Bound states of a network with five attractive vertices and two leads

The wires are AB, BD, DF, DG, GH, HK of length 1; AJ, BC, CE, DE, GI, IJ of length 2. Half-infinite leads start at H and K. A continuous ψ has the energy ∫ψ′² + Σαψ(vertex)², with α = −1 at C and K; α = −1/2 at A, E and J; α = 0 at F and H; α = 2 at G and I; α = 3 at B and D. Count the levels λ = −κ² below the continuum, and bound them.

Bounds on λ and κ are rounded outwards (lower ones down, upper ones up), and for the supersolution κ coth κℓ is rounded down and κ/sinh κℓ up. Percentages and factors come from the printed bounds, and are rounded up.

For given vertex values, named after the vertices, the least energy is approached with ψ linear on the wires and nearly constant on the leads:

A² + 11B²/2 + 13D²/2 + E²/2 + F² + 9G²/2 + 2H² + 3I² + J²/2 − 2AB − AJ − BC − 2BD − CE − DE − 2DF − 2DG − 2GH − GI − 2HK − IJ
= (F − D)² + (A − B − J/2)² + (1/2)(E − C − D)² − (1/2)(C + B + D)² + 5(B − D/10 − J/10)² + (109/20)(D − 20G/109 − J/109)² + 2(H − G/2 − K/2)² − (1/2)(K + G)² + (941/218)(G − 109I/941 − 2J/941)² + (5537/1882)(I − 943J/5537)² + (2529/22148)J².

With two negative squares, there are exactly two negative levels.

Cutting every wire at its midpoint lowers all levels, and forcing ψ = 0 at a vertex's neighbours raises the lowest. Either way, each attractive vertex is left at the centre of a star, whose κ solves one equation.

vertex | cut star | pinned star
A | κ[tanh(κ/2) + tanh(κ)] = 1/2, κ ≤ 0.602 | unbound: Σ1/ℓ = 3/2 ≥ 1/2
C | κ[2 tanh(κ)] = 1, κ ≤ 0.772 | unbound: Σ1/ℓ = 1 ≥ 1
E, J | κ[2 tanh(κ)] = 1/2, κ ≤ 0.522 | unbound: Σ1/ℓ = 1 ≥ 1/2
K | κ[1 + tanh(κ/2)] = 1, κ ≤ 0.739 | unbound: Σ1/ℓ = 1 ≥ 1

So λ₁ ≥ −0.596. No pinned star binds, though the network does.

For given vertex values, the least energy plus κ²∫ψ² is a quadratic form. Its matrix Q has the diagonal α + κ×(leads) + Σκ coth κℓ and the off-diagonals −κ/sinh κℓ. At κ = 0.49, (κ coth κℓ, κ/sinh κℓ) is (1.078, 0.962) for ℓ = 1; (0.650, 0.429) for ℓ = 2. Rounded down and applied to (7, 6, 53, 4, 31, 4, 2, 3, 1, 5, 6), Q gives

A: 1.228×7 − 0.962×6 − 0.429×5 = 0.679
B: 5.806×6 − 0.962×(7 + 4) − 0.429×53 = 1.517
C: 0.300×53 − 0.429×(6 + 31) = 0.027
D: 6.884×4 − 0.962×(6 + 4 + 2) − 0.429×31 = 2.693
E: 0.800×31 − 0.429×(53 + 4) = 0.347
F: 1.078×4 − 0.962×4 = 0.464
G: 4.806×2 − 0.962×(4 + 3) − 0.429×1 = 2.449
H: 2.646×3 − 0.962×(2 + 6) = 0.242
I: 3.300×1 − 0.429×(2 + 5) = 0.297
J: 0.800×5 − 0.429×(7 + 1) = 0.568
K: 0.568×6 − 0.962×3 = 0.522

Such a positive vector with no negative row (a supersolution) makes Q positive semidefinite, so λ₁ ≥ −0.2401. In general Q has one negative pivot for each level below −κ². Take the pivots from A to K.

At κ = 0.482 they are 1.22, 5.04, 0.255, 6.66, 0.019, 0.583, 3.89, 2.40, 3.24, 0.217, 0.159, and at 0.481 the negative one is J's −0.28, so −0.23233 ≤ λ₁ ≤ −0.23136.
At κ = 0.377 they are 1.14, 4.85, 0.140, 6.48, −0.889, 0.914, 4.53, 2.26, 3.13, 0.411, 0.0013, and at 0.376 the negative ones are E's −0.90 and K's −0.00040, so −0.14213 ≤ λ₂ ≤ −0.14137.

Against those upper bounds, κ² of the deepest cut stars overstates the binding energies by at most a factor of 2.6 and a factor of 3.9, and the supersolution, with κ set just above the numerical ground state's, overstates the first by at most 3.8%.